Closed-form bounds for a C₂₀H₁₄ hydrocarbon with four hexagons in the Hubbard model

The molecule is C₂₀H₁₄, with the SMILES c1ccc(-c2cccc3ccc4ccccc4c23)cc1. Its 20 carbons, numbered in that order, have one π orbital each, and the 23 bonds are 1–2–…–18, 19–20, 1–20, 4–19, 5–18, 9–18 and 12–17. The Hamiltonian is H = −t Σ hᵢⱼ + U Σ nᵢ↑nᵢ↓, where hᵢⱼ = Σσ (c†ᵢσ cⱼσ + h.c.) hops along a bond. Here t = 1 and U = 2.4, so energies are in units of t.

We bracket E₀, the lowest energy of this finite lattice model with 20 π electrons, from the bond graph and its spectrum. Working figures are rounded, while bounds come from interval arithmetic.

Bounds are rounded outwards (lower ones down, upper ones up), and working figures to the nearest. Gaps and percentages come from the printed bounds, and a percentage after “at least” is rounded down.

The graph is bipartite, with the 10 atoms 1, 3, 5, 7, 9, 11, 13, 15, 17 and 19 on one sublattice and 10 on the other, so by Lieb's theorem the ground state has spin 0. Its adjacency matrix A has no zero eigenvalues, and the eigenvalues are ±x, where y = x² solves y¹⁰ − 23y⁹ + 221y⁸ − … + 100 = 0. So x = 2.4938, 2.1494, 1.9069, 1.5583, 1.3364, 1.2388, 1 (twice), 0.6852 and 0.5535. Dropping the repulsion gives E₀ ≥ −2Σx ≥ −27.845.

Langer and Mattis's bound splits H − 12 by spin, into two copies of Tσ + 0.6Σsᵢ(nᵢσ − ½), where Tσ is one spin's hopping and sᵢ = 2nᵢ,−σ − 1 = ±1 is conserved. With s the diagonal matrix of those signs, each is at least −½tr√(A² + 0.36 − 0.6(As + sA)). Changing sign on one sublattice reverses only the last term, so by concavity it can be dropped:
E₀ ≥ 12 − tr√(A² + 0.36) ≈ 12 − 2(2.5650 + 2.2316 + 1.9991 + 1.6698 + 1.4649 + 1.3765 + 2×1.1662 + 0.9108 + 0.8163) = −18.7328, and the certified bound is E₀ ≥ −18.733.

Counting closed walks avoids the eigenvalues. From tr A² = 46, Jensen's inequality gives E₀ ≥ 12 − 20√(23/10 + 0.36) ≥ −20.620. The graph has 23 bonds, 32 two-bond paths, 46 three-bond paths, six three-armed stars and four 6-cycles, so tr A⁴ = 2×23 + 4×32 = 174 and tr A⁶ = 2×23 + 12×32 + 6×46 + 12×6 + 12×4 = 826. The Gauss rule with these moments of y = x² has nodes at the roots of 341y² − 2129y + 1930, 1.1005 and 5.1429, with weights 14.0654 and 5.9346. It can only overestimate √(y + 0.36), whose fourth derivative is negative, so E₀ ≥ −18.920, which recovers 90% of the 1.887 that Jensen lost.

For upper bounds, let the two spins fill the negative levels of −A with opposite staggered potentials ±Δ. At Δ = 0.3, with ω = √(x² + Δ²), each eigenvalue ±x contributes −x²/ω to the hopping energy and Δ/ω to the total staggered moment.

x | eigenvalues | ω | x²/ω | Δ/ω
2.4938 | 2 | 2.512 | 2.476 | 0.119
2.1494 | 2 | 2.170 | 2.129 | 0.138
1.9069 | 2 | 1.930 | 1.884 | 0.155
1.5583 | 2 | 1.587 | 1.530 | 0.189
1.3364 | 2 | 1.370 | 1.304 | 0.219
1.2388 | 2 | 1.275 | 1.204 | 0.235
1.0000 | 4 | 1.044 | 0.958 | 0.287
0.6852 | 2 | 0.748 | 0.628 | 0.401
0.5535 | 2 | 0.630 | 0.486 | 0.476

The hopping energy is −27.114, and the moment per atom is m = 0.2506. Each atom's double occupancy is (1 − mᵢ²)/4, and uneven moments only lower the total, so this spin-density wave's repulsion is at most 12(1 − m²) ≈ 11.246, and E₀ ≤ −15.868. A self-consistent unrestricted determinant reaches −15.879, with |n↑ − n↓| = 0.35 (10, 11), 0.34 (8), 0.32 (6, 13), 0.30 (16), 0.29 (7), 0.28 (14, 15), 0.27 (3, 19), 0.26 (1, 5), 0.24 (2, 18, 20), 0.22 (9, 17) and 0.21 (4, 12) on the atoms in brackets.

The free determinant Φ can also be mixed with Σ(nᵢ↑ − ½)(nᵢ↓ − ½)Φ. Φ's bond orders pᵢⱼ = (sign A)ᵢⱼ are 0.659 (1–2), 0.678 (2–3), 0.615 (3–4), 0.381 (4–5), 0.648 (5–6), 0.545 (5–18), 0.636 (6–7), 0.698 (7–8), 0.571 (8–9), 0.506 (9–10), 0.548 (9–18), 0.774 (10–11), 0.507 (11–12), 0.575 (12–13), 0.540 (12–17), 0.707 (13–14), 0.622 (14–15), 0.703 (15–16), 0.586 (16–17) and 0.471 (17–18) up to symmetry. Before rounding, they have Σp⁴ = 3.5534 over all pairs and Σp³ = 5.4165 over bonds. By Wick's theorem the new state has norm² v = (20 + 2×3.5534)/16 = 1.6942, and lies (27.8446 + 2×5.4165)/(4v) = 5.7074 above Φ. This two-state mixture has about −15.8446 + 2.8537 − √(2.8537² + 5.76v), and gives E₀ ≤ −17.221.

With the two-state mixture, −18.733 ≤ E₀ ≤ −17.221, a gap of 8.8% of that state's binding energy from separate atoms. A matrix-product state of bond dimension 200 reaches −17.705, so at least 32% of that gap is on the upper side. Redoing the closed-form constructions at other U, with Δ retuned (to 0, the free determinant, for U ≤ 2), gives:

U | E₀ ≥ | ≤ spin-density wave | ≤ two-state mixture | gap to the best of these
0.5 | −25.483 | −25.344 | −25.417 | 0.26%
1 | −23.387 | −22.844 | −23.127 | 1.1%
2 | −19.903 | −17.844 | −18.853 | 5.6%
4 | −15.015 | −10.607 | −10.928 | 37%
8 | −9.702 | −5.623 | 4.213 | 73%
16 | −5.453 | −2.858 | 33.989 | 91%